The order of the low levels of LiHe₂⁵⁺ (equilateral triangle, R = 0.6 bohr)

Two electrons move in the continuum around fixed nuclei: Li, He(1) and He(2) form an equilateral triangle of side R, where R = 0.6. In atomic units Ĥ = h₁ + h₂ + 1/r₁₂, with h = −∇²/2 − 3/r_Li − 2/r_He(1) − 2/r_He(2). Energies omit the nuclear repulsion, 4/0.6 + 2·6/0.6 ≈ 26.667. The point group is C2v, with Li at (0, 0, 0.30), He(1) at (0, 0.30, −0.22) and He(2) at (0, −0.30, −0.22). Levels are numbered 1¹A₁, 2¹A₁, … in each sector. How much of their order can be proved?

Bounds are rounded outwards (lower ones down, upper ones up). Gaps come from the printed numbers.

The states of h below −1.16 are counted by the eigenvalues above 1 of its Birman–Schwinger kernel. Expanding that in 1950 Sturmians, with a bound on the rest, shows that eigenvalue number 31 is at most 0.938, so there are only 30: 13×a₁ + 7×b₂ + 7×b₁ + 3×a₂. Gaussian orbitals |i⟩ approximate those, and 4×a₁ + 2×b₂ + a₂ + 2×b₁ more allow for correlation. Bounds on their residuals prove h ≥ Σ eᵢ|i⟩⟨i| − 1.16(1 − P), where P projects on all 39. These are the main ones used below, with their radius about the centre of charge, their mean inverse distance from each kind of centre (which shows where they sit) and their e:

orbital | √⟨r²⟩ | ⟨1/r_Li⟩ | ⟨1/r_He(1)⟩ | e
1a₁ | 0.491 | 2.90 | 2.15 | −11.791
2a₁ | 0.755 | 2.07 | 1.73 | −6.590
1b₂ | 0.826 | 1.39 | 1.77 | −5.977
1b₁ | 0.967 | 1.28 | 1.22 | −5.012
3a₁ | 1.4 | 1.07 | 0.94 | −4.126
4a₁ | 1.7 | 0.85 | 0.84 | −2.891
2b₂ | 1.5 | 0.84 | 0.86 | −2.866

Without repulsion a configuration has its bare energy, the sum of its e. A state with an electron outside P is only known to lie above −11.791 − 1.16 = −12.951, a ceiling on every bound from these orbitals. Bazley's projection restores part of the repulsion: by Cauchy–Schwarz, 1/r₁₂ is at least the operator that is (Q r₁₂ Q)⁻¹ on a set Q of configurations and 0 elsewhere, so that replacement lowers every level. Here Q holds all 1521 products, and the true Ĥ in the same space gives upper bounds (29 s). Each gap is relative to the level's distance below the one-electron ion at −11.788.

level | leading configuration (uncertified) | its bare energy | lower | upper | gap
1¹A₁ | (1a₁)² 99% | −11.791 − 11.791 = −23.582 | −21.714 | −21.583 | 1.3%
1³A₁ | 1a₁ 2a₁ over 99% | −11.791 − 6.590 = −18.381 | −17.192 | −17.164 | 0.52%
2¹A₁ | 1a₁ 2a₁ 97% | −11.791 − 6.590 = −18.381 | −16.724 | −16.589 | 2.8%
1³B₂ | 1a₁ 1b₂ 99% | −11.791 − 5.977 = −17.768 | −16.624 | −16.598 | 0.54%
1¹B₂ | 1a₁ 1b₂ 97% | −11.791 − 5.977 = −17.768 | −16.309 | −16.214 | 2.1%
1³B₁ | 1a₁ 1b₁ 99% | −11.791 − 5.012 = −16.803 | −15.750 | −15.728 | 0.56%
1¹B₁ | 1a₁ 1b₁ 97% | −11.791 − 5.012 = −16.803 | −15.574 | −15.512 | 1.7%
2³A₁ | 1a₁ 3a₁ 98% | −11.791 − 4.126 = −15.917 | −15.099 | −15.084 | 0.46%
3¹A₁ | 1a₁ 3a₁ 96% | −11.791 − 4.126 = −15.917 | −14.988 | −14.936 | 1.7%
3³A₁ | 1a₁ 4a₁ 87% | −11.791 − 2.891 = −14.682 | −14.009 | −13.984 | 1.1%
4¹A₁ | 1a₁ 4a₁ 93% | −11.791 − 2.891 = −14.682 | −13.961 | −13.908 | 2.5%
2³B₂ | 1a₁ 2b₂ 91% | −11.791 − 2.866 = −14.657 | −13.934 | −13.902 | 1.5%
2¹B₂ | 1a₁ 2b₂ 94% | −11.791 − 2.866 = −14.657 | −13.920 | −13.879 | 2.0%

The same calculation puts every other level at −13.847 or above, so exactly 7·1 + 6·3 = 25 states lie lower, counting each level's spin and spatial degeneracy. The proved order is 1¹A₁ < 1³A₁ < {2¹A₁, 1³B₂} < 1¹B₂ < 1³B₁ < 1¹B₁ < 2³A₁ < 3¹A₁ < 3³A₁ < {4¹A₁, 2³B₂, 2¹B₂}, with overlapping enclosures in braces.

Separate Temple–Lehmann bounds with correlated Gaussians narrow 1¹A₁ to [−21.5909893, −21.5909759], 1³A₁ to [−17.166685, −17.166581], 2¹A₁ to [−16.60277, −16.60208] and 1³B₂ to [−16.6002298, −16.6001474]. That sharpens the order to 1¹A₁ < 1³A₁ < 2¹A₁ < 1³B₂ < 1¹B₂ < 1³B₁ < 1¹B₁ < 2³A₁ < 3¹A₁ < 3³A₁ < {4¹A₁, 2³B₂, 2¹B₂}.

Where one configuration makes up at least half of both a triplet and a singlet of the same symmetry, the best of these enclosures test Hund's rule. The means are those of the pure configuration in each spin:

configuration | levels | ⟨r₁₂⟩ | ⟨1/r₁₂⟩ | singlet − triplet | lower level
1a₁ 2a₁ | 1³A₁, 2¹A₁ | 0.937, 0.714 | 1.24, 1.92 | [0.563811, 0.564605] | triplet
1a₁ 1b₂ | 1³B₂, 1¹B₂ | 0.975, 0.799 | 1.19, 1.66 | [0.2911474, 0.3862298] | triplet
1a₁ 1b₁ | 1³B₁, 1¹B₁ | 1.06, 0.940 | 1.11, 1.39 | [0.154, 0.238] | triplet
1a₁ 3a₁ | 2³A₁, 3¹A₁ | 1.35, 1.32 | 0.857, 1.04 | [0.096, 0.163] | triplet
1a₁ 4a₁ | 3³A₁, 4¹A₁ | 1.64, 1.63 | 0.744, 0.822 | [0.023, 0.101] | triplet
1a₁ 2b₂ | 2³B₂, 2¹B₂ | 1.50, 1.49 | 0.799, 0.843 | [−0.018, 0.055] | undecided